Raising a lower bound with T1 and T2 operators, a few at a time: 6 electrons in 5 orbitals of dimethylformamide with its N–C3 bond stretched to 1.95 Å

Dimethylformamide (C₃H₇NO, SMILES CN(C)C=O, with its heavy atoms numbered from the left), with its N–C3 bond stretched from 1.44 to 1.95 Å. Bond lengths in Å: N–C4 1.34; C4–O 1.21. We keep 6 electrons in 5 localized RHF/6-31G orbitals, and freeze the other 34. Filled in the mean field: 1 = σ(N–C3), 2 = π(C4–O), 3 = π(N–C4). Empty: 4 = σ*(N–C3), 5 = π*(N–C4–O).

Let a_p and b_p remove an up and a down electron from orbital p, and E_pq = a_p†a_q + b_p†b_q. Then H = Σ h_pq E_pq + ½ Σ (pq|rs) (E_pq E_rs − δ_qr E_ps) is defined by these rounded integrals, with h_pq = h_qp and (pq|rs) = (qp|rs) = (rs|pq). Any others are set to zero. That can drop small repulsion integrals. With that and the rounding, this H is only a model of the active space. Energies are in millihartree.
h11 = −2612, h22 = −2070, h33 = −2495, h44 = −1892, h55 = −1847, h14 = −416, h23 = −59, h25 = 52, h35 = −168
(11|11) = 614, (11|22) = 224, (11|33) = 484, (11|44) = 537, (11|55) = 301, (22|22) = 607, (22|33) = 271, (22|44) = 205, (22|55) = 481, (33|33) = 589, (33|44) = 404, (33|55) = 386, (44|44) = 566, (44|55) = 264, (55|55) = 522
(13|13) = 43, (14|14) = 159, (15|15) = 10, (23|23) = 12, (25|25) = 133, (34|34) = 16, (35|35) = 77, (45|45) = 4
(11|14) = 94, (11|23) = −9, (11|25) = −33, (11|35) = 97, (22|14) = 27, (22|23) = −13, (22|25) = 113, (22|35) = −72, (33|14) = 146, (33|25) = −58, (33|35) = 103, (44|14) = −2, (44|23) = −6, (44|25) = −25, (44|35) = 75, (55|14) = 67, (55|23) = 18, (55|25) = −21, (55|35) = −48
(12|13) = −4, (12|15) = −2, (12|34) = −2, (13|15) = 19, (13|24) = −2, (13|34) = 23, (13|45) = 12, (14|23) = −3, (14|25) = −17, (14|35) = 45, (15|34) = 11, (15|45) = 6, (23|25) = −35, (23|35) = −15, (25|35) = −2, (34|45) = 8

E₀ is the lowest energy of this finite-basis H for N↑ = 3 up and N↓ = 3 down electrons. Write u_p = a_p†a_p and d_p = b_p†b_p for the occupations. ⟨H⟩ is linear in the moments, the expectation values of normal-ordered products, which make up the reduced density matrices (RDMs). As H is real, we can take the state to be real, so that a product and its adjoint have the same moment. We also average every state over exchanging up and down, so that ⟨d1⟩ = ⟨u1⟩ and so on. Minimizing ⟨H⟩ over all values of the moments that meet a chosen set of necessary conditions is a semidefinite program, and gives a lower bound (the variational 2-RDM method, or bootstrap).

The N-representability conditions that we impose are:
- Sum rules: ⟨(N↑ − 3)X⟩ = ⟨(N↓ − 3)X⟩ = 0, where X is 1, a_p†a_q or b_p†b_q.
- The square O†O has ⟨O†O⟩ ≥ 0 for every real combination O of the operators in a chosen basis, so that their moment matrix ⟨A†B⟩ is positive semidefinite. It has a block for each way of changing N↑ and N↓, up to exchanging them: a†a (with b†b and 1), a†b, aa, ba, a†a†, a†b†, a and a†. Complete blocks give the P (pair), Q (hole pair) and G (particle–hole) conditions.

For a cubic operator O, the three-body terms cancel in the anticommutator {O†, O} = O†O + OO†, which we take as its square. So ⟨{O†, O}⟩ ≥ 0 is one more condition on the same moments (Erdahl). Cubic operators in the basis get blocks of their own, with entries ⟨{A†, B}⟩. The blocks are a†aa (with b†ba) and b†aa, which if complete give the T2 condition, and aaa and baa, which give T1. As in the T2′ condition, block a†aa can also take linear operators L′ and L″, through ⟨(O + L′)†(O + L′) + (O + L″)(O + L″)†⟩ ≥ 0. We still write this as ⟨{O†, O}⟩, counting L′ and L″ among O's terms and marking them, as in a1′ and a1″.

This H is small enough to diagonalize, so we do that first. To make a trial state, we take the main kets of the exact lowest state, and optimize and round their amplitudes. This trial state, which we don't normalize, gives an upper bound. In its kets, pq creates the singlet pair a_p†b_q† + a_q†b_p†, and pp creates a_p†b_p†.
ψ = 500|11 22 33⟩ − 74|22 33 44⟩ − 71|11 33 55⟩ − 32|11 22 55⟩ − 18|11 25 33⟩ − 13|14 22 33⟩ − 11|14 22 35⟩ + 11|33 44 55⟩ + 8|13 22 45⟩ − 7|11 23 55⟩ + 7|14 25 33⟩ − 6|11 22 44⟩ + 6|14 33 55⟩ − 5|11 22 35⟩ − 4|14 22 55⟩ + 4|22 44 55⟩ + 4|25 33 44⟩ − 3|22 35 44⟩ − 2|22 33 55⟩ + |23 44 55⟩
Its energy is U ≈ −8791.740, and its correlation energy, counted from its first ket, is 54. The orbitals hold 1.95, 1.96, 1.99, 0.05 and 0.06 electrons, each rounded separately. By the gap we mean U minus the lower bound, and by a gain or loss a rise or fall of the lower bound. We also use E₀ to judge our progress and decide when to stop.

We start with every linear and quadratic operator in the basis. The bound is then −8794.407.

At each step we look for single operators or small groups that would rule out the current minimizer, and shortlist them, mainly by cheap estimates that use ψ. We try each candidate by solving again, and keep the one that raises the bound most per operator. Those that we show or work through are picked afterwards: the winner, and a sample that favours large gains and violations. Choices are made before rounding, and ties or very near ties are broken arbitrarily. Gains, losses and computed bounds follow from the rounded gaps, so a very small gain or loss shows as zero. Moments, matrix entries, weights and other diagnostics are each rounded from unrounded values, so they can disagree in the last digits, or show as zero when small. Numbers are computed in floating point unless they are called proved. Proved bounds are rounded outwards, and the windows between them come from the printed numbers, as do percentages. By the minimizer we mean the optimal moments, taken near their analytic centre if they aren't unique.

Step 1. The gap is 2.667. We try 12 candidates, and show 7.
The off-diagonal moments that lower the minimizer's energy most, relative to ψ, are ⟨a1†a4⟩ = −0.0203 (−0.0217 in ψ; coefficient −1664 in ⟨H⟩, counting every term with this moment), ⟨d3a3†a5⟩ = −0.012 (−0.008 in ψ; coefficient 412 in ⟨H⟩) and ⟨a3†b3†b5a5⟩ = −0.071 (−0.061 in ψ; coefficient 154 in ⟨H⟩).
Gains from some candidates: b1†a4a1 and b3†a5a1 → 0.078; b2a3a2, b5a5a2 and b5a5a3 → 0.243; b2a3a2 and b5a5a3 → 0.182; b2a3a2, b5a5a3 and b1a5a4 → 0.283; b3a3a2 and b5a5a2 → 0.176; b2a5a2, b2a5a3 and b5a5a3 → 0.200; b2a5a3 and b5a5a3 → 0.074.
A larger group can help where its members can't. So when progress is slow, we may also add many of a block's operators at once, and repeatedly drop those that the certificate needs least. Of the groups along the way that are small enough for one step (never over 14) and keep over 15% of the gain that the pruning starts with, we take the one that gains most per operator. Blocks that are hardly violated or lack fewer than four operators are left out. A dash means that the operators added gain too little to be worth pruning, or that pruning left no such group. In block a†aa the pruning starts from only 64 of the missing operators.
block | lowest eigenvalue if complete | missing operators | gain from all | group left by pruning | its gain | per operator
a†aa | −0.013 | 185 | 2.582 | a1†a4a3, u4a5, d3a2, d3a5, b5†b2a2, d5a5, a5″ | 0.558 | 0.080
b†aa | −0.0040 | 50 | 1.952 | b1†a4a3, b2†a5a1, b2†a4a2, b2†a5a4, b3†a4a1, b3†a5a1, b3†a3a2, b3†a5a2, b3†a4a3, b3†a5a3, b4†a2a1, b5†a4a1, b5†a3a2, b5†a5a4 | 1.080 | 0.077
baa | −0.0040 | 50 | 1.664 | b3a3a2, b5a3a2, b3a5a2, b5a5a2, b5a5a3 | 0.786 | 0.157
We keep b3a3a2, b5a3a2, b3a5a2, b5a5a2 and b5a5a3.

The dual solution is a certificate: it writes ⟨H⟩ as the bound plus nonnegative terms, such as weighted squares. A term's slack is its value in ψ, so the slacks add up to the gap and show where the bound, or ψ, falls short. In a tight certificate, an operator's square can therefore have a large weight only if the operator nearly annihilates ψ. A certificate's split into squares isn't unique, so squares that we quote in different places can come from different splits. If a square averages to −v at the minimizer, forcing it up to zero should raise the bound by about kv²/2, where k is its stiffness. A new operator often gains more than that, since it allows other squares too. One extra solve gives the stiffness of every square: 1/k = gᵀ(∇²Φ)⁻¹g, where g is the gradient of that average with respect to the independent moments, and Φ = −μ Σ log det is the interior-point solver's barrier, summed over the blocks and scalar inequalities, at the central path's point with μ = gap/200.

Step 2. The gap is 1.881. We try 23 candidates, and show 9.
The minimizer has ⟨u1d4⟩ = 0.0060 (0.0032 in ψ) and ⟨a1†b3†b1a3⟩ = 0.0025 (0.0012 in ψ; coefficient 86 in ⟨H⟩). For A = b1†a4a1 and B = b3†a4a3,
⟨{A†, A}⟩ = ⟨u1⟩ + ⟨u1u4⟩ − ⟨u1d1⟩ − ⟨u1d4⟩ = 0.0004
⟨{A†, B}⟩ = −⟨a1†b3†b1a3⟩ = −0.0025, ⟨{B†, B}⟩ = ⟨u3⟩ + ⟨u3u4⟩ − ⟨u3d3⟩ − ⟨u3d4⟩ = 0.0038
So O = A + 0.5B has ⟨{O†, O}⟩ = −0.0012, against 0.00010 in ψ.
Adding b1†a4a1 and b3†a4a3 would give the enlarged matrix the lowest eigenvalue −0.00090, whose eigenvector's square has stiffness 270000, which suggests a gain of 0.11. They gain 0.101, though neither helps alone.
Other candidates:
add | lowest eigenvector of the enlarged matrix | eigenvalue −v | eigenvector's square in ψ | k | kv²/2 | gain
b1a2a1 | b5a5a2 − 0.2 b3a5a2 − 0.2 b5a3a2 − 0.02 b1a2a1 + … | −0.00037 | 0.00029 | 540000 | 0.037 | 0.078
b4a5a1, b2a3a2 | 0.9 b5a5a3 + 0.2 b4a5a1 − 0.2 b5a5a2 − 0.1 b2a3a2 + … | −0.0016 | 0.00025 | 74000 | 0.095 | 0.143
b2a3a2 | b5a5a3 − 0.1 b2a3a2 − 0.1 b5a5a2 + 0.04 b5a3a2 + … | −0.0010 | 0.00031 | 55000 | 0.028 | 0.035
b2a3a2, b1a5a4 | 0.9 b5a5a3 + 0.4 b1a5a4 − 0.2 b5a5a2 − 0.1 b2a3a2 + … | −0.0019 | 0.00034 | 89000 | 0.16 | 0.166
b2a5a2 | 0.7 b3a5a2 − 0.5 b5a3a2 − 0.3 b5a5a2 − 0.3 b2a5a2 + … | −0.00041 | 0.00031 | 820000 | 0.069 | 0.075
b2a5a3 | 0.9 b2a5a3 − 0.3 b5a5a3 + 0.2 b5a5a2 + 0.08 b5a3a2 + … | −0.00044 | 0.00055 | 240000 | 0.023 | 0.029
b3a5a3 | 0.8 b3a5a2 − 0.4 b5a3a2 − 0.4 b5a5a2 − 0.1 b3a5a3 + … | −0.00027 | 0.00034 | 1300000 | 0.047 | 0.060
b1a5a4 | 0.9 b5a5a2 − 0.4 b1a5a4 − 0.3 b5a3a2 − 0.2 b5a5a3 + … | −0.00046 | 0.00029 | 480000 | 0.051 | 0.097
We keep b1a5a4, which takes three electrons from σ(N–C3), σ*(N–C3) and π*(N–C4–O). Since b1a5a4 takes an electron from the nearly empty σ*(N–C3), and its adjoint puts an electron into the nearly full σ(N–C3), both nearly annihilate ψ, and its square averages to only 0.0021 there. The new certificate has b1a5a4 in the square of b5a5a2 − 0.32 b3a5a2 − 0.16 b5a5a3 − 0.13 b1a5a4 + …, with weight 447, and its cross terms with b1a5a4 supply 19 of the coefficient 44 of ⟨a1†b4†b3a5⟩ in ⟨H⟩.

Step 3. The gap is 1.784. We try 22 candidates, and show 4.
Slack in each block or other part of the certificate, leaving out any that rounds to zero: a†a 1.06, a†b 0.18, ba 0.03, a†a† 0.17, a†b† 0.21, baa 0.13.
Gains from some candidates: b1†a4a1 and b3†a4a3 → 0.099; b4a4a2 → 0.019; b2a5a2 → 0.070; b2a5a3 → 0.031.
We again add many operators at once and prune them. In block a†aa the pruning starts from only 64 of the missing operators.
block | lowest eigenvalue if complete | missing operators | gain from all | group left by pruning | its gain | per operator
a†aa | −0.0089 | 185 | 1.699 | u1a2, u3a2, u5a2, d2a5, b2†b5a5, a2′, a3″ | 0.198 | 0.028
b†aa | −0.0027 | 50 | 1.315 | b1†a5a1, b1†a4a3, b2†a2a1, b2†a5a1, b2†a4a2, b2†a5a4, b3†a4a1, b3†a5a1, b3†a5a3, b4†a3a1, b4†a5a1, b5†a5a4 | 0.523 | 0.044
baa | −0.0024 | 44 | 0.781 | b2a3a2, b2a5a2, b2a5a3 | 0.258 | 0.086
We keep b2a3a2, b2a5a2 and b2a5a3.

Step 4. The gap is 1.526. We try 22 candidates, and show 9.
Terms with most slack, taking at most one from each block: the square of a1†a4 + b1†b4 + 0.38 a3†a5 + 1.14 + … with weight 258 has 0.38; the square of a5†b5 − 0.75 a1†b1 + 0.4 a1†b4 + 0.32 a4†b4 + … with weight 31 has 0.10.
(a) The minimizer has ⟨u4d5⟩ = 0.008 (0.003 in ψ) and ⟨a1†b5†b1a5⟩ = −0.0021 (−0.0007 in ψ; coefficient 20 in ⟨H⟩). For A = b1†a4a1 and B = b5†a5a4,
⟨{A†, A}⟩ = ⟨u1⟩ + ⟨u1u4⟩ − ⟨u1d1⟩ − ⟨u1d4⟩ = 0.0001
⟨{A†, B}⟩ = ⟨a1†b5†b1a5⟩ = −0.0021, ⟨{B†, B}⟩ = ⟨u5⟩ + ⟨u4u5⟩ − ⟨u4d5⟩ − ⟨u5d5⟩ = 0.0011
So O = A + 0.8B has ⟨{O†, O}⟩ = −0.0026, against 0.0011 in ψ.
Adding b1†a4a1 and b5†a5a4 would give eigenvalue −0.0015 and stiffness 99000, so we expect 0.11. They gain 0.092, though neither helps alone.
(b) The minimizer has ⟨a3†a5⟩ = −0.0090 (−0.0066 in ψ; coefficient −672 in ⟨H⟩) and ⟨a1†b1†b5a5⟩ = −0.023 (−0.004 in ψ; coefficient 20 in ⟨H⟩). For A = b5a5a2, B = b3a5a2, C = b3a3a2 and D = b1a2a1,
⟨{A†, A}⟩ = 1 − ⟨u2⟩ − 2⟨u5⟩ + ⟨u2u5⟩ + ⟨u2d5⟩ + ⟨u5d5⟩ = 0.00479
⟨{A†, B}⟩ = −⟨a3†a5⟩ + ⟨d2a3†a5⟩ + ⟨d5a3†a5⟩ = 0.00127, ⟨{B†, B}⟩ = 1 − ⟨u2⟩ − ⟨u3⟩ − ⟨u5⟩ + ⟨u2u5⟩ + ⟨u2d3⟩ + ⟨u3d5⟩ = 0.0019
⟨{A†, C}⟩ = ⟨a3†b3†b5a5⟩ = −0.0643, ⟨{B†, C}⟩ = −⟨a3†a5⟩ + ⟨u2a3†a5⟩ + ⟨d3a3†a5⟩ = −0.0097, ⟨{C†, C}⟩ = 1 − ⟨u2⟩ − 2⟨u3⟩ + ⟨u2u3⟩ + ⟨u2d3⟩ + ⟨u3d3⟩ = 0.968
⟨{A†, D}⟩ = −⟨a1†b1†b5a5⟩ = 0.0226, ⟨{B†, D}⟩ = −⟨a1†b1†b5a3⟩ = 0.000, ⟨{C†, D}⟩ = −⟨a1†b1†b3a3⟩ = −0.004, ⟨{D†, D}⟩ = 1 − 2⟨u1⟩ − ⟨u2⟩ + ⟨u1u2⟩ + ⟨u1d1⟩ + ⟨u1d2⟩ = 0.96
So O = A − 0.3B + 0.06C − 0.02D has ⟨{O†, O}⟩ = −0.00019, against 0.00049 in ψ.
Adding b1a2a1 would give eigenvalue −0.00051 and stiffness 320000, so we expect 0.042. It gains 0.077.
Gains from other candidates: b1†a4a1, b2†a5a4 and b5†a5a4 → 0.124; b1†a4a1 and b3†a5a1 → 0.125; b1a3a1 → 0.031; b4a3a1, b5a4a1 and b4a4a3 → 0.203; b5a4a1 → 0.047; b4a4a2 → 0.038; b4a5a4 → 0.015.
We keep b1a2a1, which takes three electrons from σ(N–C3) and π(C4–O).

Step 5. The gap is 1.449. We try 21 candidates, and show 5.
(a) The minimizer has ⟨u4d5⟩ = 0.008 (0.003 in ψ) and ⟨a1†b5†b1a5⟩ = −0.0022 (−0.0007 in ψ; coefficient 20 in ⟨H⟩). For A = b5†a5a4, B = b1†a4a1 and C = b2†a5a4,
⟨{A†, A}⟩ = ⟨u5⟩ + ⟨u4u5⟩ − ⟨u4d5⟩ − ⟨u5d5⟩ = 0.0011
⟨{A†, B}⟩ = ⟨a1†b5†b1a5⟩ = −0.0022, ⟨{B†, B}⟩ = ⟨u1⟩ + ⟨u1u4⟩ − ⟨u1d1⟩ − ⟨u1d4⟩ = 0.0006
⟨{A†, C}⟩ = ⟨a2†a5⟩ − ⟨d4a2†a5⟩ − ⟨d5a2†a5⟩ = −0.034, ⟨{B†, C}⟩ = ⟨a1†b2†b1a5⟩ = 0.000, ⟨{C†, C}⟩ = ⟨u2⟩ − ⟨u2d4⟩ − ⟨u2d5⟩ + ⟨u4u5⟩ = 0.95
So O = A + 0.9B + 0.04C has ⟨{O†, O}⟩ = −0.0036, against 0.00063 in ψ.
Adding b1†a4a1, b2†a5a4 and b5†a5a4 would give eigenvalue −0.0020 and stiffness 78000, so we expect 0.16. They gain 0.105, though none of them helps alone.
(b) The minimizer has ⟨u4d5⟩ = 0.008 (0.003 in ψ) and ⟨a1†b5†b1a5⟩ = −0.0022 (−0.0007 in ψ; coefficient 20 in ⟨H⟩). For A = b1†a4a1 and B = b5†a5a4,
⟨{A†, A}⟩ = ⟨u1⟩ + ⟨u1u4⟩ − ⟨u1d1⟩ − ⟨u1d4⟩ = 0.0006
⟨{A†, B}⟩ = ⟨a1†b5†b1a5⟩ = −0.0022, ⟨{B†, B}⟩ = ⟨u5⟩ + ⟨u4u5⟩ − ⟨u4d5⟩ − ⟨u5d5⟩ = 0.0011
So O = A + 0.9B has ⟨{O†, O}⟩ = −0.0025, against 0.0015 in ψ.
Adding b1†a4a1 and b5†a5a4 would give eigenvalue −0.0014 and stiffness 85000, so we expect 0.083. They gain 0.072, though neither helps alone.
(c) The minimizer has ⟨u1d5⟩ = 0.022 (0.026 in ψ) and ⟨u4⟩ = 0.0272 (0.0248 in ψ). For A = b5a4a1 and B = b1a5a4,
⟨{A†, A}⟩ = 1 − ⟨u1⟩ − ⟨u4⟩ − ⟨u5⟩ + ⟨u1u4⟩ + ⟨u1d5⟩ + ⟨u4d5⟩ = 0.0010
⟨{A†, B}⟩ = −⟨a1†b5†b1a5⟩ = 0.0022, ⟨{B†, B}⟩ = 1 − ⟨u1⟩ − ⟨u4⟩ − ⟨u5⟩ + ⟨u1d4⟩ + ⟨u1d5⟩ + ⟨u4u5⟩ = 0.0014
So O = A − 0.9B has ⟨{O†, O}⟩ = −0.0018, against 0.0010 in ψ.
Adding b5a4a1 would give eigenvalue −0.0011 and stiffness 64000, so we expect 0.039. It gains 0.052.
Gains from other candidates: b1†a4a1 and b3†a5a1 → 0.083; b4a4a2 → 0.005.
We keep b5a4a1, which takes three electrons from σ(N–C3), σ*(N–C3) and π*(N–C4–O). Since b5a4a1 takes an electron from the nearly empty σ*(N–C3), and its adjoint puts an electron into the nearly full σ(N–C3), both nearly annihilate ψ, and its square averages to only 0.0005 there. The new certificate has b5a4a1 in the square of b5a5a3 + 0.68 b1a5a4 − 0.62 b5a4a1 + 0.47 b5a5a2 + …, with weight 68.

Step 6. The gap is 1.397. We try 21 candidates, and show 9.
The minimizer has ⟨u1d5⟩ = 0.021 (0.026 in ψ) and ⟨u4⟩ = 0.0277 (0.0248 in ψ). For A = b5a4a1, B = b4a3a1, C = b4a4a3 and D = b4a5a4,
⟨{A†, A}⟩ = 1 − ⟨u1⟩ − ⟨u4⟩ − ⟨u5⟩ + ⟨u1u4⟩ + ⟨u1d5⟩ + ⟨u4d5⟩ = 0.00136
⟨{A†, B}⟩ = ⟨a3†b4†b5a4⟩ = −0.00028, ⟨{B†, B}⟩ = 1 − ⟨u1⟩ − ⟨u3⟩ − ⟨u4⟩ + ⟨u1u3⟩ + ⟨u1d4⟩ + ⟨u3d4⟩ = 0.0025
⟨{A†, C}⟩ = ⟨a1†b5†b4a3⟩ = −0.00560, ⟨{B†, C}⟩ = ⟨a1†a4⟩ − ⟨u3a1†a4⟩ − ⟨d4a1†a4⟩ = −0.0037, ⟨{C†, C}⟩ = 1 − ⟨u3⟩ − 2⟨u4⟩ + ⟨u3u4⟩ + ⟨u3d4⟩ + ⟨u4d4⟩ = 0.0258
⟨{A†, D}⟩ = −⟨a1†b5†b4a5⟩ = 0.000, ⟨{B†, D}⟩ = ⟨a1†a3†a5a4⟩ = −0.015, ⟨{C†, D}⟩ = ⟨a3†a5⟩ − ⟨u4a3†a5⟩ − ⟨d4a3†a5⟩ = −0.012, ⟨{D†, D}⟩ = 1 − 2⟨u4⟩ − ⟨u5⟩ + ⟨u4u5⟩ + ⟨u4d4⟩ + ⟨u4d5⟩ = 0.95
So O = A + 0.5B + 0.3C + 0.01D has ⟨{O†, O}⟩ = −0.00057, against 0.00042 in ψ.
Adding b4a3a1, b4a4a3 and b4a5a4 would give eigenvalue −0.0010 and stiffness 100000, so we expect 0.050. They gain 0.103, and separately they gain 0.005, 0.049 and 0.026.
Other candidates:
add | eigenvector | −v | in ψ | k | kv²/2 | gain
b1†a4a1, b2†a5a4, b5†a5a4 | 0.8 b5†a5a4 + 0.6 b1†a4a1 + 0.03 b2†a5a4 | −0.0013 | 0.00044 | 85000 | 0.072 | 0.054
b1†a4a1, b3†a5a1 | b1†a4a1 − 0.2 b3†a5a1 | −0.00066 | 0.00036 | 320000 | 0.070 | 0.076
b3†a4a1 | b3†a4a1 | −0.000037 | 0.00015 | 200000 | <0.001 | 0.001
b4a3a1, b4a4a3 | 0.6 b5a4a1 − 0.6 b5a5a3 + 0.4 b4a3a1 + 0.2 b4a4a3 + … | −0.00086 | 0.00043 | 91000 | 0.034 | 0.085
b3a4a1 | 0.6 b1a5a4 − 0.6 b5a4a1 + 0.3 b5a5a3 − 0.2 b3a4a1 + … | −0.000095 | 0.00044 | 220000 | 0.001 | 0.006
b1a4a2 | 0.8 b5a5a2 − 0.4 b5a3a2 − 0.3 b5a4a1 + 0.2 b1a4a2 + … | −0.00015 | 0.00025 | 170000 | 0.002 | 0.008
b4a4a2 | 0.7 b5a5a3 − 0.5 b5a5a2 + 0.4 b1a5a4 − 0.1 b4a4a2 + … | −0.000089 | 0.00043 | 640000 | 0.003 | 0.007
b4a4a3 | 0.7 b5a4a1 − 0.6 b5a5a3 − 0.3 b1a5a4 + 0.2 b4a4a3 + … | −0.00037 | 0.00045 | 470000 | 0.032 | 0.049
We keep b4a4a3, which takes three electrons from π(N–C4) and σ*(N–C3). The new certificate has b4a4a3 in the square of b5a5a3 − 0.95 b5a4a1 + 0.91 b5a5a2 − 0.19 b4a4a3 + …, with weight 87, and its cross terms with b4a4a3 supply 32 of the coefficient 48 of ⟨a1†b5†b4a3⟩ in ⟨H⟩.

Step 7. The gap is 1.348. We try 36 candidates, and show 7.
Gains from some candidates: b1†a4a1 and b3†a5a1 → 0.050; b1†a4a1 and b3†a4a3 → 0.030; b1a3a1 → 0.009; b4a3a1 → 0.036; b1a4a2 → 0.013; b1a4a3 → 0.010; b4a5a4 → 0.011.
We again add many operators at once and prune them. In block a†aa the pruning starts from only 64 of the missing operators.
block | lowest eigenvalue if complete | missing operators | gain from all | group left by pruning | its gain | per operator
a†aa | −0.0078 | 185 | 1.263 | u1a5, a1†a4a2, a1†a4a3, u3a5, b1†b5a1, b1†b4a2, d3a2, d3a5, b4†b1a5, b5†b2a2, a5″ | 0.143 | 0.013
b†aa | −0.0023 | 50 | 0.917 | b1†a4a1, b1†a4a3, b2†a5a1, b2†a4a2, b2†a5a4, b3†a4a1, b3†a5a1, b3†a4a3, b3†a5a3, b3†a5a4, b4†a4a1, b5†a5a1, b5†a4a3, b5†a5a4 | 0.472 | 0.034
baa | −0.0013 | 38 | 0.345 | b4a3a1, b3a4a1 | 0.057 | 0.029
We keep b4a3a1, which takes three electrons from σ(N–C3), π(N–C4) and σ*(N–C3).

Step 8. The gap is 1.312. We try 35 candidates, and show 5.
Gains from some candidates: b1†a4a1 and b3†a5a1 → 0.043; b2†a5a1, b2†a5a4 and b5†a5a4 → 0.017; b3a4a1 → 0.021; b3a5a3 → 0.012; b4a5a4 → 0.018.
We again add many operators at once and prune them. In block a†aa the pruning starts from only 64 of the missing operators.
block | lowest eigenvalue if complete | missing operators | gain from all | group left by pruning | its gain | per operator
a†aa | −0.0087 | 185 | 1.227 | u1a5, a1†a4a2, a1†a4a3, u3a5, b1†b5a1, d3a2, d3a5, b5†b2a2, a5″ | 0.124 | 0.014
b†aa | −0.0023 | 50 | 0.881 | b1†a4a1, b1†a4a3, b2†a5a1, b2†a4a2, b2†a5a4, b3†a4a1, b3†a5a1, b3†a4a3, b3†a5a3, b3†a5a4, b4†a4a1, b5†a5a1, b5†a4a3, b5†a5a4 | 0.461 | 0.033
baa | −0.0010 | 37 | 0.309 | b3a2a1, b1a3a1, b3a3a1, b3a4a1, b4a4a1, b1a5a1, b4a5a1, b5a5a1, b1a3a2, b2a4a2, b5a4a2, b3a5a3, b2a5a4, b5a5a4 | 0.118 | 0.0084
We keep b1†a4a1, b1†a4a3, b2†a5a1, b2†a4a2, b2†a5a4, b3†a4a1, b3†a5a1, b3†a4a3, b3†a5a3, b3†a5a4, b4†a4a1, b5†a5a1, b5†a4a3 and b5†a5a4.

Step 9. The gap is 0.851. We try 30 candidates, and show 10.
Terms with most slack: the square of a1†a4 + b1†b4 + 0.32 a3†a5 + 0.76 + … with weight 279 has 0.35; the square of b5†a5a1 − 0.63 b3†a4a3 + 0.37 b5†a5a4 − 0.34 b2†a4a2 + … with weight 129 has 0.08.
(a) The minimizer has ⟨u3d4⟩ = 0.0237 (0.0232 in ψ) and ⟨a3†b5†b4a4⟩ = −0.0024 (0.0001 in ψ; coefficient 32 in ⟨H⟩). For A = b3†a4a1, B = b1†a4a3 and C = b4†a5a1,
⟨{A†, A}⟩ = ⟨u3⟩ + ⟨u1u4⟩ − ⟨u1d3⟩ − ⟨u3d4⟩ = 0.000223
⟨{A†, B}⟩ = −⟨a1†b1†b3a3⟩ = −0.00205, ⟨{B†, B}⟩ = ⟨u1⟩ − ⟨u1d3⟩ − ⟨u1d4⟩ + ⟨u3u4⟩ = 0.0254
⟨{A†, C}⟩ = −⟨a3†b5†b4a4⟩ = 0.00242, ⟨{B†, C}⟩ = 0, ⟨{C†, C}⟩ = ⟨u4⟩ + ⟨u1u5⟩ − ⟨u1d4⟩ − ⟨u4d5⟩ = 0.046
So O = A + 0.1B − 0.05C has ⟨{O†, O}⟩ = −0.000060, against 0.00014 in ψ.
Adding b4†a5a1 would give eigenvalue −0.00010 and stiffness 1500000, so we expect 0.008. It gains 0.022.
(b) The minimizer has ⟨a1†a5†a4a3⟩ = −0.0091 (−0.0081 in ψ; coefficient −132 in ⟨H⟩) and ⟨u5d5⟩ = 0.0247 (0.0243 in ψ). For A = b5†a5a1, B = b5†a4a3, C = b5†a2a1 and D = b3†a5a4,
⟨{A†, A}⟩ = ⟨u5⟩ + ⟨u1u5⟩ − ⟨u1d5⟩ − ⟨u5d5⟩ = 0.00478
⟨{A†, B}⟩ = ⟨a1†a5†a4a3⟩ = −0.00905, ⟨{B†, B}⟩ = ⟨u5⟩ + ⟨u3u4⟩ − ⟨u3d5⟩ − ⟨u4d5⟩ = 0.0257
⟨{A†, C}⟩ = ⟨u1a2†a5⟩ − ⟨d5a2†a5⟩ = −0.0359, ⟨{B†, C}⟩ = ⟨a1†a2†a4a3⟩ = −0.0001, ⟨{C†, C}⟩ = ⟨u5⟩ + ⟨u1u2⟩ − ⟨u1d5⟩ − ⟨u2d5⟩ = 0.948
⟨{A†, D}⟩ = −⟨a1†b3†b5a4⟩ = 0.0406, ⟨{B†, D}⟩ = ⟨a3†b3†b5a5⟩ = −0.062, ⟨{C†, D}⟩ = 0, ⟨{D†, D}⟩ = ⟨u3⟩ − ⟨u3d4⟩ − ⟨u3d5⟩ + ⟨u4u5⟩ = 0.95
So O = A + 0.3B + 0.04C − 0.02D has ⟨{O†, O}⟩ = −0.00019, against 0.00038 in ψ.
Adding b5†a2a1 would give eigenvalue −0.00041 and stiffness 560000, so we expect 0.047. It gains 0.071.
Gains from other candidates: b2†a4a3 → 0.044; b2†a5a3 → 0.014; b3†a3a1 → 0.055; b4†a3a1 → 0.006; b4†a5a3 → 0.027; b1a3a1, b4a5a1 and b3a5a3 → 0.082; b5a3a1 and b4a4a1 → 0.005; b4a5a1 → 0.016.
We keep b5†a2a1, which takes two electrons from σ(N–C3) and π(C4–O) and puts one into π*(N–C4–O).

Step 10. The gap is 0.780. We try 30 candidates, and show 7.
Slack by part: a†a 0.44, a†b 0.02, ba 0.02, a†a† 0.02, a†b† 0.09, b†aa 0.11, baa 0.08.
Off the diagonal, the energy is lowered most by ⟨a1†b3†b5a4⟩ = −0.040 (−0.036 in ψ; coefficient 180 in ⟨H⟩), ⟨a1†b1†b4a4⟩ = −0.1451 (−0.1439 in ψ; coefficient 318 in ⟨H⟩), ⟨a1†b2†b5a4⟩ = 0.017 (0.013 in ψ; coefficient −68 in ⟨H⟩) and ⟨a2†b2†b5a5⟩ = −0.1388 (−0.1380 in ψ; coefficient 266 in ⟨H⟩).
add | eigenvector | −v | in ψ | k | kv²/2 | gain
b2†a4a3, b4†a5a3, b5†a3a1 | 0.7 b3†a4a3 + 0.6 b5†a5a4 + 0.3 b3†a5a1 − 0.2 b2†a4a3 + … | −0.00092 | 0.00058 | 99000 | 0.042 | 0.076
b3†a3a1 | 0.6 b3†a3a1 − 0.4 b1†a4a1 + 0.4 b3†a4a3 − 0.3 b4†a4a1 + … | −0.00049 | 0.00011 | 270000 | 0.032 | 0.064
b4†a5a3 | 0.7 b5†a5a4 + 0.5 b3†a4a3 + 0.3 b3†a5a1 − 0.2 b4†a5a3 + … | −0.00047 | 0.00076 | 110000 | 0.012 | 0.033
b4†a5a3, b5†a3a1 | 0.7 b3†a4a3 + 0.6 b5†a5a4 + 0.3 b3†a5a1 − 0.2 b4†a5a3 + … | −0.00079 | 0.00061 | 97000 | 0.030 | 0.064
b5†a4a2 | 0.8 b5†a5a4 + 0.5 b5†a5a1 + 0.2 b2†a4a2 − 0.2 b5†a4a2 + … | −0.00054 | 0.00020 | 320000 | 0.047 | 0.083
b2a4a1 | 0.6 b1a5a4 + 0.5 b2a5a3 + 0.5 b2a4a1 + 0.3 b5a5a3 + … | −0.00023 | 0.00040 | 85000 | 0.002 | 0.008
b4a5a1 | 0.7 b4a5a1 + 0.5 b4a3a1 + 0.3 b4a4a3 − 0.2 b1a5a4 + … | −0.00046 | 0.00031 | 77000 | 0.008 | 0.016
We keep b5†a4a2, which takes two electrons from π(C4–O) and σ*(N–C3) and puts one into π*(N–C4–O).

Step 11. The gap is 0.697. We try 30 candidates, and show 10.
(a) The minimizer has ⟨u3d4⟩ = 0.0237 (0.0232 in ψ) and ⟨a3†b5†b4a4⟩ = −0.0022 (0.0001 in ψ; coefficient 32 in ⟨H⟩). For A = b3†a4a3, B = b3†a5a1, C = b4†a5a3 and D = b5†a3a1,
⟨{A†, A}⟩ = ⟨u3⟩ + ⟨u3u4⟩ − ⟨u3d3⟩ − ⟨u3d4⟩ = 0.00345
⟨{A†, B}⟩ = ⟨a1†a5†a4a3⟩ = −0.00882, ⟨{B†, B}⟩ = ⟨u3⟩ + ⟨u1u5⟩ − ⟨u1d3⟩ − ⟨u3d5⟩ = 0.0261
⟨{A†, C}⟩ = −⟨a3†b5†b4a4⟩ = 0.00223, ⟨{B†, C}⟩ = −⟨a1†b4†b3a3⟩ = 0.0004, ⟨{C†, C}⟩ = ⟨u4⟩ + ⟨u3u5⟩ − ⟨u3d4⟩ − ⟨u4d5⟩ = 0.021
⟨{A†, D}⟩ = ⟨a1†b3†b5a4⟩ = −0.0393, ⟨{B†, D}⟩ = −⟨a3†b3†b5a5⟩ = 0.062, ⟨{C†, D}⟩ = ⟨a1†b4†b5a5⟩ = 0.000, ⟨{D†, D}⟩ = ⟨u5⟩ + ⟨u1u3⟩ − ⟨u1d5⟩ − ⟨u3d5⟩ = 0.95
So O = A + 0.3B − 0.1C + 0.02D has ⟨{O†, O}⟩ = −0.00020, against 0.00039 in ψ.
Adding b4†a5a3 and b5†a3a1 would give eigenvalue −0.00068 and stiffness 120000, so we expect 0.028. They gain 0.066, and separately they gain 0.029 and 0.037.
(b) The minimizer has ⟨u3d5⟩ = 0.02396 (0.02362 in ψ) and ⟨a1†b5†b4a3⟩ = −0.0041 (−0.0032 in ψ; coefficient 48 in ⟨H⟩). For A = b3†a5a3, B = b1†a4a3 and C = b5†a3a2,
⟨{A†, A}⟩ = ⟨u3⟩ + ⟨u3u5⟩ − ⟨u3d3⟩ − ⟨u3d5⟩ = 0.000811
⟨{A†, B}⟩ = −⟨a1†b5†b4a3⟩ = 0.00412, ⟨{B†, B}⟩ = ⟨u1⟩ − ⟨u1d3⟩ − ⟨u1d4⟩ + ⟨u3u4⟩ = 0.0256
⟨{A†, C}⟩ = ⟨a2†b3†b5a5⟩ = 0.0144, ⟨{B†, C}⟩ = ⟨a1†b2†b4a5⟩ = 0.002, ⟨{C†, C}⟩ = ⟨u5⟩ + ⟨u2u3⟩ − ⟨u2d5⟩ − ⟨u3d5⟩ = 0.97
So O = A − 0.16B − 0.015C has ⟨{O†, O}⟩ = −0.000056, against 0.00011 in ψ.
Adding b5†a3a2 would give eigenvalue −0.000094 and stiffness 1500000, so we expect 0.007. It gains 0.019.
Gains from other candidates: b1†a5a3 → 0.007; b3†a3a1 → 0.044; b3†a4a2 → 0.021; b3†a5a2 → 0.010; b4†a5a3 → 0.029; b4†a5a4 → 0.004; b5†a3a1 → 0.037; b3a5a3 → 0.011.
We keep b3†a3a1, which takes two electrons from σ(N–C3) and π(N–C4) and puts one into π(N–C4).

Step 12. The gap is 0.653. We try 30 candidates, and show 9.
add | eigenvector | −v | in ψ | k | kv²/2 | gain
b2†a4a3 | 0.6 b2†a4a2 − 0.4 b1†a4a1 + 0.4 b5†a5a4 + 0.3 b2†a4a3 + … | −0.00016 | 0.00011 | 190000 | 0.002 | 0.012
b3†a2a1 | 0.7 b3†a3a1 + 0.5 b3†a4a3 − 0.4 b5†a5a1 − 0.2 b3†a2a1 + … | −0.000087 | 0.000088 | 480000 | 0.002 | 0.008
b4†a5a1 | b3†a4a1 − 0.3 b3†a5a3 + 0.1 b1†a4a3 − 0.04 b4†a5a1 | −0.000087 | 0.00013 | 2200000 | 0.008 | 0.021
b4†a5a3 | 0.8 b5†a5a4 + 0.3 b3†a4a3 + 0.3 b2†a4a2 − 0.1 b4†a5a3 + … | −0.00023 | 0.00038 | 270000 | 0.007 | 0.027
b4†a5a3, b5†a3a1 | 0.7 b5†a5a4 + 0.6 b3†a4a3 + 0.3 b3†a5a1 + 0.2 b2†a4a2 + … | −0.00043 | 0.00043 | 130000 | 0.012 | 0.039
b5†a3a1 | 0.7 b1†a4a1 − 0.5 b5†a5a4 − 0.3 b3†a4a3 − 0.018 b5†a3a1 + … | −0.00010 | 0.000028 | 1900000 | 0.010 | 0.012
b2a4a1 | 0.7 b2a5a3 + 0.4 b1a5a4 + 0.3 b2a4a1 − 0.3 b2a5a2 + … | −0.000082 | 0.00035 | 210000 | 0.001 | 0.002
b1a5a1, b3a5a3 | 0.6 b1a5a4 + 0.5 b5a5a3 + 0.4 b2a5a3 − 0.3 b2a5a2 + … | −0.00024 | 0.00033 | 270000 | 0.008 | 0.017
b3a5a3 | 0.5 b5a5a3 + 0.5 b2a5a3 + 0.4 b1a5a4 + 0.1 b3a5a3 + … | −0.00011 | 0.00036 | 460000 | 0.003 | 0.008
We keep b4†a5a3, which takes two electrons from π(N–C4) and π*(N–C4–O) and puts one into σ*(N–C3).

In tables, O combines the new operators, and perhaps some already in the basis, so that its square has a negative average at the minimizer.

Steps 13 to 18, showing only what we keep:
step | gap | add | O | ⟨{O†, O}⟩ | in ψ | gain
13 | 0.626 | b5†a3a2 | b3†a5a3 − 0.7 b3†a4a1 − 0.22 b1†a4a3 − 0.01 b5†a3a2 | −0.00010 | 0.00014 | 0.017
14 | 0.609 | b2†a4a1 | b3†a4a1 − 0.7 b2†a4a1 + 0.1 b1†a4a3 | −0.00015 | 0.00014 | 0.014
15 | 0.595 | b3†a4a2 | (no short one found with round coefficients and a sizeable violation) | – | – | 0.013
16 | 0.582 | b4a5a1 | b1a5a4 − 0.9 b4a5a1 + 0.5 b5a4a1 + 0.1 b4a3a1 | −0.000093 | 0.000045 | 0.011
17 | 0.571 | b2†a3a1, b3†a2a1, b5†a3a1 | b3†a4a3 − 0.7 b3†a2a1 − 0.3 b2†a3a1 + 0.3 b3†a5a1 + 0.1 b5†a4a2 + 0.03 b5†a3a1 | −0.00018 | 0.00059 | 0.028
18 | 0.543 | b1a4a3 | b1a5a4 − 0.6 b4a5a1 − 0.5 b4a3a1 − 0.5 b1a4a3 | −0.00013 | 0.00021 | 0.015

At steps 5, 13 and 14 we also tried adding many operators at once and pruning them, but got no better small group. With 39 operators added, the bound is −8792.268 and the gap is 0.528. We stop here to keep the program small.

To judge what completing one block would gain, we can add up kv²/2 over the negative eigenvectors that it would have at the last minimizer:
block | lowest eigenvalue | Σ kv²/2 | gain
a†aa | −0.0014 | 0.33 | 0.443
b†aa | −0.00046 | 0.028 | 0.101
aaa | 0 | 0 | 0.000
baa | −0.00044 | 0.012 | 0.047
Completing every cubic block would leave a gap of 0.084.

To see which of the first 17 choices still matter, we take each out of the final basis in turn:
operators | gain when added | loss if removed now
b3a3a2, b5a3a2, b3a5a2, b5a5a2, b5a5a3 | 0.786 | 0.835
b1a5a4 | 0.097 | 0.033
b2a3a2, b2a5a2, b2a5a3 | 0.258 | 0.219
b1a2a1 | 0.077 | 0.019
b5a4a1 | 0.052 | 0.017
b4a4a3 | 0.049 | 0.025
b4a3a1 | 0.036 | 0.019
b1†a4a1, b1†a4a3, b2†a5a1, b2†a4a2, b2†a5a4, b3†a4a1, b3†a5a1, b3†a4a3, b3†a5a3, b3†a5a4, b4†a4a1, b5†a5a1, b5†a4a3, b5†a5a4 | 0.461 | 0.769
b5†a2a1 | 0.071 | 0.053
b5†a4a2 | 0.083 | 0.042
b3†a3a1 | 0.044 | 0.014
b4†a5a3 | 0.027 | 0.028
b5†a3a2 | 0.017 | 0.013
b2†a4a1 | 0.014 | 0.020
b3†a4a2 | 0.013 | 0.010
b4a5a1 | 0.011 | 0.020
b2†a3a1, b3†a2a1, b5†a3a1 | 0.028 | 0.035

Call an orbital full if it holds over 1.5 electrons in ψ, empty if under 0.5, and otherwise half-full. This is what the bound loses when a whole class of operators is taken out of the basis, leaving aside the constant and any linear operators:
takes electrons from | puts them into | operators | loss
empty, full | full | 10 | 0.512
full, full | full | 3 | 0.032
empty, empty | full | 2 | 0.216
empty, full | empty | 5 | 0.410
full, full | empty | 3 | 0.121
empty, empty | empty | 1 | 0.246
full, full, full | – | 3 | 0.820
empty, full, full | – | 6 | 0.382
empty, empty, full | – | 6 | 0.863

The sum-of-squares certificate for the conditions that we chose, rounded to rational numbers and verified in exact arithmetic, proves E₀ ≥ −8792.269. These are some of its main squares:
weight | operator | slack
754 | a2†b2† + 0.14 a2†b5† + 0.14 a5†b2† + 0.13 a5†b5† + … | 0.01
323 | b1†b4 + 0.81 a1†a4 − 0.28 u2 + 0.83 + … | 0.29
653 | b5a5a2 − 0.17 b3a5a2 − 0.16 b2a5a3 − 0.13 b5a3a2 + … | 0.03
241 | b5†a5a4 + 0.45 b3†a3a1 + 0.35 b2†a4a2 + 0.19 b3†a5a1 + … | 0.01
207 | b5†a5a1 − 0.56 b3†a4a3 + 0.26 b5†a4a3 − 0.24 b2†a4a2 + … | 0.01
163 | b5a5a3 + 0.39 b5a4a1 + 0.38 b1a5a4 − 0.25 b4a3a1 + … | 0.03
To see why a2†b2† and a5†b5† go together, note that a2†b2†|11 33 55⟩ = a5†b5†|11 22 33⟩. These kets have amplitudes −71 and 500 in ψ, so they cancel in a2†b2† + 0.14 a5†b5†. Its square averages to 0.00014 in ψ, against 0.020 for a2†b2† alone.

With the trial state, we have proved −8792.269 ≤ E₀ ≤ −8791.740, a window of 0.529, or 1.0% of ψ's correlation energy. Our earlier diagonalization gave E₀ ≈ −8791.798, so the lower bound is off by 0.471 and the upper by 0.058.